Weighted clusters for the mixed-field Ising antiferromagnet on the frustrated bilayer checkerboard lattice, J = (1, 1, 1, 1, 1), g = 12, h = 3

Spins 1/2 with Pauli matrices X, Y, Z sit on the infinite frustrated bilayer checkerboard lattice. Its 2D cell has four sites (A1 to A4), and A3(1,0) is A3 shifted by (1,0) cells. Each cell's 26 bonds form five symmetry classes:
class 1, J₁ = 1: A1–A3, A1–A3(1,0), A1–A3(0,−1), A1–A3(1,−1), A2–A4, A2–A4(−1,0), A2–A4(0,1), A2–A4(−1,1) (in a layer, making separate nets)
class 2, J₂ = 1: A1–A1(0,1), A2–A2(1,0), A3–A3(1,0), A4–A4(0,1) (in a layer, making chains)
class 3, J₃ = 1: A1–A4, A2–A3 (rungs, making dimers)
class 4, J₄ = 1: A1–A2, A1–A2(1,0), A1–A2(0,−1), A1–A2(1,−1), A3–A4, A3–A4(−1,0), A3–A4(0,1), A3–A4(−1,1) (diagonals between the layers, making separate nets)
class 5, J₅ = 1: A1–A4(0,1), A1–A4(0,−1), A2–A3(1,0), A2–A3(−1,0) (diagonals between the layers, making chains)
H = Σ J ZᵢZⱼ − h Σ Xᵢ − g Σ Zᵢ counts each bond once, with g = 12 and h = 3. Bound the ground-state energy per site, e.

Bounds are rounded outwards (lower ones down, upper ones up), and a tiny safety margin can shift even round values. Gaps and percentages come from the printed numbers.

Let z₁, z₂, z₃, z₄, z₅ be the means of ⟨ZZ⟩ over each class, x that of ⟨X⟩ over the sites and m that of ⟨Z⟩ over the sites. Then e = 2z₁ + z₂ + 0.5 z₃ + 2z₄ + z₅ − 3x − 12m. A site's X term anticommutes with its half of its bonds plus its Z term, of norm 18.5. Their squares add, so e ≥ −√(3² + 18.5²) ≥ −18.7417.

Any state bounds e from above. These repeat a unit along the given cell vectors, perhaps with commuting or disjoint gates on top, so that interval arithmetic can evaluate them on the infinite lattice.
optimized unit | repeated by | e ≤
four unentangled spins | (1,0) (0,1) | −7.3574
four spins with 26 commuting gates exp(−iθSᶻSᶻ), one a bond, in local axes | (1,0) (0,1) | −7.4264
one 16-site cluster | (2,0) (1,−2) | −7.4054
one 16-site cluster joined by four 4-site gates | (2,0) (0,2) | −7.4225

For Anderson's cluster bound, spread one cell's total couplings, 8 for z₁, 4 for z₂, 2 for z₃, 8 for z₄, 4 for z₅, −12 for x and −48 for m, over the matching terms in a cluster, to make an operator W. Averaged over its symmetry copies, ⟨W⟩ = 4e in the ground state, so e ≥ λ/4 for its lowest eigenvalue λ. The weights can be tuned, and other terms added with weights that cancel over equivalent places, since neither changes that average. These are five of 35 clusters tried with tuned weights, each the best trade-off of bound and simplicity in its size range, except IV, picked as a weaker contrast:
I, a 6-site simplex: A1, A2, A4, A1(0,1), A3(1,0), A4(0,1)
II, an 8-site simplex: A1, A2, A3, A4, A1(0,1), A2(1,0), A3(1,0), A4(0,1)
III, a 6-site simplex with four of its 20 neighbours: A1, A2, A3, A4, A1(0,1), A4(0,1), A2(1,0), A3(1,0), A2(−1,0), A3(−1,0)
IV, a class-3 bond with eight of its twelve neighbours: A1, A4, A2, A3, A2(1,0), A2(0,−1), A3(1,0), A3(0,−1), A2(1,−1), A3(1,−1)
V, a 7-site simplex with five of its 25 neighbours: A1, A2, A3, A4, A1(0,1), A2(1,0), A4(0,1), A3(1,0), A2(−1,0), A3(−1,0), A4(−1,0), A4(−1,1)

The table has certified lower bounds on e, with the number of free weights in brackets. The gap is from a row's best bound to the best trial state's energy, relative to that energy's magnitude, 7.4264.
cluster | sites | bonds by class | equal weights | tuned weights | added pair terms | added three-site terms | gap | seconds
I | 6 | 4+2+2+4+3 | −7.5858 | −7.5436 (3) | −7.5409 (8) | −7.5409 (22) | 1.5% | 0.3
II | 8 | 8+4+4+8+4 | −7.4865 | none free | none free | none free | 0.81% | 0.1
III | 10 | 8+6+5+8+6 | −8.1469 | −7.4792 (15) | −7.4620 (52) | not run | 0.48% | 3
IV | 10 | 8+4+5+8+4 | −9.1589 | −7.5267 (3) | −7.5259 (8) | −7.5257 (22) | 1.3% | 0.9
V | 12 | 12+7+5+12+6 | −8.5631 | −7.4641 (39) | not run | not run | 0.51% | 34
On III, tuned weights close 93% of the gap from −8.1469 and added pair terms 2.4%. The 8 sites of II beat the 10 of IV by 0.0392.

Number the sites of II from 1 to 8. Equal weights put 1 for z₁ on 1–3, 1–7, 2–4, 2–8, 3–5, 4–6, 5–7, 6–8; 1 for z₂ on 1–5, 2–6, 3–7, 4–8; 0.5 for z₃ on 1–4, 2–3, 5–8, 6–7; 1 for z₄ on 1–2, 1–6, 2–5, 3–4, 3–8, 4–7, 5–6, 7–8; 1 for z₅ on 1–8, 2–7, 3–6, 4–5; −1.5 for x on 1, 2, 3, 4, 5, 6, 7, 8; −6 for m on 1, 2, 3, 4, 5, 6, 7, 8. Interval Cholesky factorization proves W ≥ −29.9457, so e ≥ −7.4865.

The best lower bound is the table's entry for III with added pair terms, whose certificate isn't printed. So −7.4620 ≤ e ≤ −7.4264, which is 0.0690 to 0.1046 below the unentangled state's −7.3574.
uncertified mean | optimum of cluster III | best trial state | difference × coefficient in e
z₁ | 0.4133 | 0.4424 | 0.0582
z₂ | 0.4249 | 0.4424 | 0.0175
z₃ | 0.4438 | 0.4512 | 0.0037
z₄ | 0.4133 | 0.4424 | 0.0582
z₅ | 0.4249 | 0.4424 | 0.0175
x | 0.7165 | 0.7191 | −0.0078
m | 0.6698 | 0.6791 | −0.1116
The last column adds up to 0.0357, which differs from cluster III's gap of 0.0356 owing to rounding.

Retuning cluster III, without added terms, at other values of h gives these bounds, beside some of its uncertified means:
h | e ≥ | x
0 | −5.7501 | 0.00
1 | −6.1632 | 0.57
2 | −6.7874 | 0.66
4 | −8.2155 | 0.75
5 | −8.9850 | 0.78
7 | −10.5978 | 0.83
Used as a trial state at another h, the original ground state has energy e + (−x)(h − 3), which can't be below that row's bound. Since e ≤ −7.4264, h = 5 gives x ≤ (−8.9850 + 7.4264)/(−2) ≤ 0.780 and h = 2 gives x ≥ (−6.7874 + 7.4264)/1 ≥ 0.639.